Bounds on the lowest ²Σ⁺ and ⁴Π levels of three electrons on charges 2 and 3/2 at R = 1.25 bohr

Three electrons move in the continuum around fixed point charges: X(1) and X(2) are a distance R apart, where R = 1.25. In atomic units Ĥ = h₁ + h₂ + h₃ + 1/r₁₂ + 1/r₁₃ + 1/r₂₃, with h = −∇²/2 − 2/r_X(1) − (3/2)/r_X(2). Energies omit the Coulomb energy among the centres, 3/1.25 = 2.4. The point group is C∞v, of whose rotations about the z axis only multiples of 45° are used to sort the states. In each of the sectors ²Σ⁺ (totally symmetric) and ⁴Π (transforming like x), the levels are E₀ ≤ E₁ ≤ …, with each multiplet counted once. Enclose E₀.

Bounds are rounded outwards (lower ones and ρ down, upper ones up). Percentage gaps come from the printed numbers.

The simplest bound unites the centres. With the hydrogen-like g_A = −∇²/2 − 3.5/r_A, h = (4/7)g_X(1) + (3/7)g_X(2), so dropping the repulsion and filling each g's shells gives at least −13.78125 for doublets (1s² 2s) and −9.1875 for quartets (1s 2s 2p). The states of h below −0.3 are counted by the eigenvalues above 1 of its Birman–Schwinger kernel. Expanding that in 1300 Sturmians, with a bound on the rest, shows that eigenvalue number 31 is at most 0.938, so there are only 30: 10×σ + 6×π + 3×δ + φ. Gaussian orbitals |i⟩ approximate those, and 2×π + 3×σ more allow for correlation. Bounds on their residuals prove h ≥ Σ eᵢ|i⟩⟨i| − 0.3(1 − P), where P projects on all 37. These are the main ones used below, with their radius about the centre of charge, their mean inverse distance from each kind of centre (which shows where they sit) and their e:

orbital | √⟨r²⟩ | ⟨1/r_X(1)⟩ | ⟨1/r_X(2)⟩ | e
1σ | 0.896 | 1.83 | 1.10 | −3.337
2σ | 1.29 | 1.09 | 1.43 | −2.034
1π | 1.87 | 0.67 | 0.63 | −1.293
3σ | 2.58 | 0.59 | 0.48 | −1.092
4σ | 3.4 | 0.42 | 0.47 | −0.777
5σ | 2.9 | 0.45 | 0.46 | −0.731
2π | 3.1 | 0.40 | 0.41 | −0.696
1δ | 3.4 | 0.36 | 0.35 | −0.648
3π | 4.3 | 0.33 | 0.31 | −0.609
4π | 6.3 | 0.22 | 0.22 | −0.389
1φ | 5.5 | 0.21 | 0.21 | −0.377

Without repulsion a configuration has its bare energy, the sum of its e. Bazley's projection restores part of the repulsion: by Cauchy–Schwarz, 1/r₁₂ is at least the operator that is (Q r₁₂ Q)⁻¹ on a set Q of orbital pairs and 0 elsewhere. One use of it is to split Ĥ into pairs, as half the sum of hᵢ + hⱼ + 2/rᵢⱼ. Each term is then above −4.136 (³Σ⁺) as a triplet and −4.772 (¹Σ⁺) as a singlet. That gives (3/4)(−4.136 − 4.772) ≥ −6.681 for doublets, which have on average 3/2 pairs of each kind, and (3/2)(−4.136) ≥ −6.204 for quartets, whose three pairs are all triplets. With the three projected repulsions kept together, a state with an electron outside P is only known to lie above the other two electrons' bound plus that electron's −0.3. That is a ceiling on the bounds, at −5.652 − 0.3 = −5.952 for doublets and −4.730 − 0.3 = −5.030 for quartets. With all pairs in Q, the sectors with the lowest bounds are:

sector | lowest configuration | bare | configurations | E₀ ≥
²Σ⁺ | (1σ)² 2σ | −3.337 − 3.337 − 2.034 = −8.708 | 1933 | −6.313
²Π | (1σ)² 1π | −3.337 − 3.337 − 1.293 = −7.967 | 2816 | −5.955
²Δ | (1σ)² 1δ | −3.337 − 3.337 − 0.648 = −7.322 | 2081 | ceiling
²Φ | (1σ)² 1φ | −3.337 − 3.337 − 0.377 = −7.051 | 1402 | ceiling
⁴Π | 1σ 2σ 1π | −3.337 − 2.034 − 1.293 = −6.664 | 1313 | −5.065
⁴Σ⁺ | 1σ 2σ 3σ | −3.337 − 2.034 − 1.092 = −6.463 | 797 | −5.063
⁴Δ | 1σ 2σ 1δ | −3.337 − 2.034 − 0.648 = −6.019 | 955 | ceiling
⁴Σ⁻ | 1σ (1π)² | −3.337 − 1.293 − 1.293 = −5.923 | 667 | ceiling
⁴Φ | 1σ 2σ 1φ | −3.337 − 2.034 − 0.377 = −5.748 | 634 | ceiling

The next bare energies in ²Σ⁺ are (1σ)² 3σ at −7.766, (1σ)² 4σ at −7.451 and (1σ)² 5σ at −7.405. The next bare energies in ⁴Π are 1σ 2σ 2π at −6.067, 1σ 2σ 3π at −5.980 and 1σ 2σ 4π at −5.760. With Q limited to pairs of the lowest orbitals (45 s in all), the ceiling and the first two levels' bounds are:

orbitals | ²Σ⁺ ceiling | E₀ ≥ | E₁ ≥ | ⁴Π ceiling | E₀ ≥ | E₁ ≥
2 | −6.054 | −6.847 | −6.532 | −5.084 | −6.078 | −5.724
4 | −6.048 | −6.841 | −6.526 | −5.084 | −5.481 | −5.394
5 | −6.030 | −6.508 | −6.462 | −5.076 | −5.473 | −5.386
7 | −6.026 | −6.445 | −6.266 | −5.068 | −5.465 | −5.378
13 | −6.024 | −6.440 | −6.264 | −5.067 | −5.157 | −5.156
17 | −6.018 | −6.430 | −6.040 | −5.063 | −5.153 | −5.152
30 | −6.016 | −6.426 | −6.031 | −5.062 | −5.106 | ceiling
33 | −6.010 | −6.402 | −6.024 | −5.053 | −5.091 | ceiling
37 | −5.952 | −6.313 | −5.960 | −5.030 | −5.065 | ceiling

For a normalized ψ of K symmetrized correlated Gaussians, λ = ⟨Ĥ⟩ is an upper bound and r = (Ĥ − λ)ψ is the residual. If λ < ρ ≤ E₁, then (Ĥ − E₀)(Ĥ − ρ) ≥ 0, which gives Temple's E₀ ≥ λ − ‖r‖²/(ρ − λ). Even with half its kinetic energy, h is certified to stay above −5.4. So with T the electrons' kinetic energy and any s > 0, Ĥ + c ≥ (T + s)/2 for c = 16.2 + s/2. Dividing the product by Ĥ + c discounts the residual's short wavelengths, and gives the weighted bound E₀ ≥ λ − μ(ρ + c)/(ρ − λ) for a certified μ ≥ 2⟨r|(T + s)⁻¹|r⟩. Both norms are rounded up far enough to cover the rounding of λ.

²Σ⁺ has ρ = −5.96, s = 5 and c = 18.7:

K | λ | ‖r‖² | μ | Temple's bound | weighted bound | seconds
4 | −6.003 | 8.90 | 0.263 | −213.0 | −83.925 | 0.1
8 | −6.123 | 6.79 | 0.140 | −47.8 | −17.066 | 0.3
16 | −6.180 | 5.04 | 0.0624 | −29.1 | −9.794 | 0.6
32 | −6.207 | 2.96 | 0.0227 | −18.2 | −7.378 | 1.2
64 | −6.217 | 1.82 | 0.00689 | −13.30 | −6.559 | 4.2
128 | −6.2203 | 0.955 | 0.00160 | −9.89 | −6.2987 | 18
256 | −6.2209 | 0.541 | 0.000374 | −8.30 | −6.2392 | 71

In the last row ρ − λ = 0.2609, so the weighted bound subtracts 0.000374·12.74/0.2609 ≤ 0.0183.

⁴Π has ρ = −5.03, s = 5 and c = 18.7 (its Gaussians also reach ⁴Φ, which Bazley's bound puts above −5.030):

K | λ | ‖r‖² | μ | Temple's bound | weighted bound | seconds
4 | −4.892 | 5.71 | 0.137 | no bound | no bound | 0.2
8 | −4.980 | 4.53 | 0.0767 | no bound | no bound | 0.5
16 | −5.021 | 3.10 | 0.0305 | no bound | no bound | 1.2
32 | −5.035 | 2.36 | 0.0121 | −477.1 | −38.117 | 3.5
64 | −5.040 | 1.39 | 0.00364 | −144.1 | −10.016 | 11
128 | −5.042 | 0.584 | 0.000839 | −53.8 | −5.998 | 33
256 | −5.042 | 0.305 | 0.000229 | −30.5 | −5.303 | 120

In the last row ρ − λ = 0.012, so the weighted bound subtracts 0.000229·13.67/0.012 ≤ 0.261.

Here are the lower bounds together. In brackets is each one's gap to the best upper bound, relative to the ionization energy (the ion's ground energy, from a separate trial function, less this level's upper bound: −5.596 + 6.220 = 0.624 for ²Σ⁺) and the mean electron repulsion (1.385 for ⁴Π).

method | ²Σ⁺ | ⁴Π
united centres | −13.782 (1212%) | −9.188 (299%)
bare | −8.708 (399%) | −6.664 (117%)
pairs | −6.681 (74%) | −6.204 (84%)
Bazley, 37 orbitals | −6.313 (15%) | −5.065 (1.7%)
Temple | −8.30 (333%) | −30.5 (1838%)
weighted | −6.2392 (2.9%) | −5.303 (19%)
E₀ ∈ | [−6.2392, −6.2209] | [−5.065, −5.042]

⁴Π − ²Σ⁺ is in [1.1559, 1.1972], and the first row whose bound on ⁴Π proves that order is "pairs". Adding 2.4 for the centres puts ²Σ⁺ above −3.840, at least 0.132 above separated centres with two 1s electrons on a charge 2 and one 1s electron on a charge 3/2 (at most −(2 − 5/16)² − 9/8 ≤ −3.972, by a screened 1s² trial function). The lowest doublet is ²Σ⁺, as the same methods give ²Π ≥ −5.955 and at least −5.952 in every other sector. With only ⁴Σ⁺ ≥ −5.063 from Bazley's projection, this does not prove ⁴Π to be the lowest quartet. The last trial functions have these means, which are not bounds (Σ runs over the electrons or their pairs, and equivalent centres are averaged):

state | kinetic energy | r₁₂ | Σ1/rᵢⱼ | Σ1/r_X(1) | Σ1/r_X(2)
²Σ⁺ | 4.468 | 1.82 | 2.180 | 4.040 | 3.193
⁴Π | 4.123 | 2.72 | 1.385 | 3.194 | 2.775